How heavy must a charge −1/4 be to bind to a one-electron ion of nuclear charge 12/13?

In atomic units and in the continuum, two distinguishable particles around a fixed centre 3 have H = p₁²/2 + p₂²/(2m) − 12/(13r₁₃) − 3/(13r₂₃) + 1/(4r₁₂). Bound m*, the infimum of the masses m for which H has a level below its continuum.

Final and intermediate bounds are rounded outwards (lower ones down, upper ones up), with their coefficients rounded in the safe direction. Gaps come from the printed bounds.

1. Projection. For m ≤ 12 the threshold is −72/169, and states with particle 1 outside e^(−12r/13) have at least −18/169 − 9m/338 ≥ −72/169. With P the projector on that orbital, 1/r₁₂ ≥ P/√(r² + 1.88²), where r = r₂₃, by Cauchy–Schwarz and ⟨r₁₃²⟩ = 169/48 ≤ 1.88². So nothing binds unless particle 2 binds in −W, with rW = (1/4)(12/13 − u/√(1 + u²)) and u = r/1.88. W is positive only for u < 2.4.

2. Hardy. Nothing binds if r²W ≤ 1/(8m). The slope of u²/√(1 + u²) is u(u² + 2)/(1 + u²)^(3/2), which rises until u = √2 and then stays above 1. The maximum of (12/13)u − u²/√(1 + u²) lies at or below u = 0.65, since 0.65·2.4225/1.4225^(3/2) ≥ 12/13. There it equals u²/(1 + u²)^(3/2), which increases up to √2. So it's at most 0.65²/1.4225^(3/2) ≤ 0.250, and m* ≥ 1/(8·(1/4)·1.88·0.250) = 50/47 ≥ 1.063.

3. Bargmann. Binding needs 2m∫rW₊dr > 1. The integral is (1/4)·1.88·[(12/13)u − √(1 + u²)] between 0 and 2.4, or 94/325, so m* ≥ 1/(2·(94/325)) = 325/188 ≥ 1.728.

4. Glaser, Grosse, Martin and Thirring. Binding needs 6m²∫r³W₊²dr ≥ 1. Here ∫u(12/13 − u/√(1 + u²))₊²du = (313/338)·2.4² − (12/13)·(2.4·2.6 − ln(5)) − ln(2.6) ≤ 0.105, so m* ≥ 1/((1/4)·1.88·√(6·0.105)) ≥ 2.680.

5. Binding at m = 5.6. The two atoms now lie at −72/169 and −126/845, and E is the bottom of H's spectrum. Any state's mean energy bounds E from above. Put r₁₂ = x + y, r₁₃ = x + z, r₂₃ = y + z, with volume r₁₂r₁₃r₂₃ dx dy dz. For the weight exp(−αx − βy − γz), let Π = αβγ. In units of 1/Π³, the overlap (the integral of 1) is 2(α + β + γ)(αβ + αγ + βγ) − 4Π, and the integral of 1/r₁₂ is 2α²β² + (α + β + γ)Π. By parts, ψ = e^(−F) has ⟨p²⟩ = ⟨∇²F⟩/2. Between two exponentials with exponents a, b and a′, b′ at a particle, its p² gives (a + b)(a′ + b′) − (ab′ + a′b)(1 − cos θ), with θ the angle there, and the integral of 1 − cos θ₁ is 4α²(β + γ). Take ψ = φ + χ/3, with φ = exp(r₁₂ − 4r₁₃ − 6r₂₃) and χ = exp(−4r₁₃ − 2r₂₃).
φ² has (α, β, γ) = (6, 10, 20), Π = 1200 and overlap 2·36·380 − 4·1200 = 22560. 1/r₁₂ gives 2·60² + 43200 = 50400, 1/r₁₃ gives 2·120² + 43200 = 72000 and 1/r₂₃ gives 2·200² + 43200 = 123200.
Then p₁² gives −50400 + 4·72000 = 237600 and p₂² gives −50400 + 6·123200 = 688800. The kinetic energy is (1/2)·237600 + (5/56)·688800 = 180300 and the net attraction is −(1/4)·50400 + (12/13)·72000 + (3/13)·123200 = 1069800/13.
φχ has (α, β, γ) = (7, 7, 16), Π = 784 and overlap 2·30·273 − 4·784 = 13244. 1/r₁₂ gives 2·49² + 23520 = 28322, 1/r₁₃ gives 2·112² + 23520 = 48608 and 1/r₂₃ gives 2·112² + 23520 = 48608. The three 1 − cos θ give 4508, 4508 and 14336.
Then p₁² gives 12·13244 + 4·4508 = 176960 and p₂² gives 10·13244 + 2·4508 = 141456. The kinetic energy is (1/2)·176960 + (5/56)·141456 = 101110 and the net attraction is −(1/4)·28322 + (12/13)·48608 + (3/13)·48608 = 1274147/26.
χ² has (α, β, γ) = (8, 4, 12), Π = 384 and overlap 2·24·176 − 4·384 = 6912. 1/r₁₂ gives 2·32² + 9216 = 11264, 1/r₁₃ gives 2·96² + 9216 = 27648 and 1/r₂₃ gives 2·48² + 9216 = 13824.
Then p₁² gives 4·27648 = 110592 and p₂² gives 2·13824 = 27648. The kinetic energy is (1/2)·110592 + (5/56)·27648 = 404352/7 and the net attraction is −(1/4)·11264 + (12/13)·27648 + (3/13)·13824 = 336640/13.
Relative to φ², the other two have the weights (2/3)·(75/49)³ ≈ 2.3905856 and (1/9)·(25/8)³ ≈ 3.3908420. The sums are about 77658.42 for the norm, 617882.6 for the kinetic energy and 287251.7 for the attraction.
Multiplying the exponents by λ gives ⟨H⟩ ≤ 7.95642λ² − 3.69891λ. At λ ≈ 0.2324, E ≤ −3.69891²/(4·7.95642) ≤ −0.42990. That is below −72/169.

Result: 2.680 ≤ m* ≤ 5.6. Relative to the mass at which the two atoms are degenerate, 16, the gaps are 28.4% (Hardy), 24.2% (Bargmann) and 18.25% (squared potential).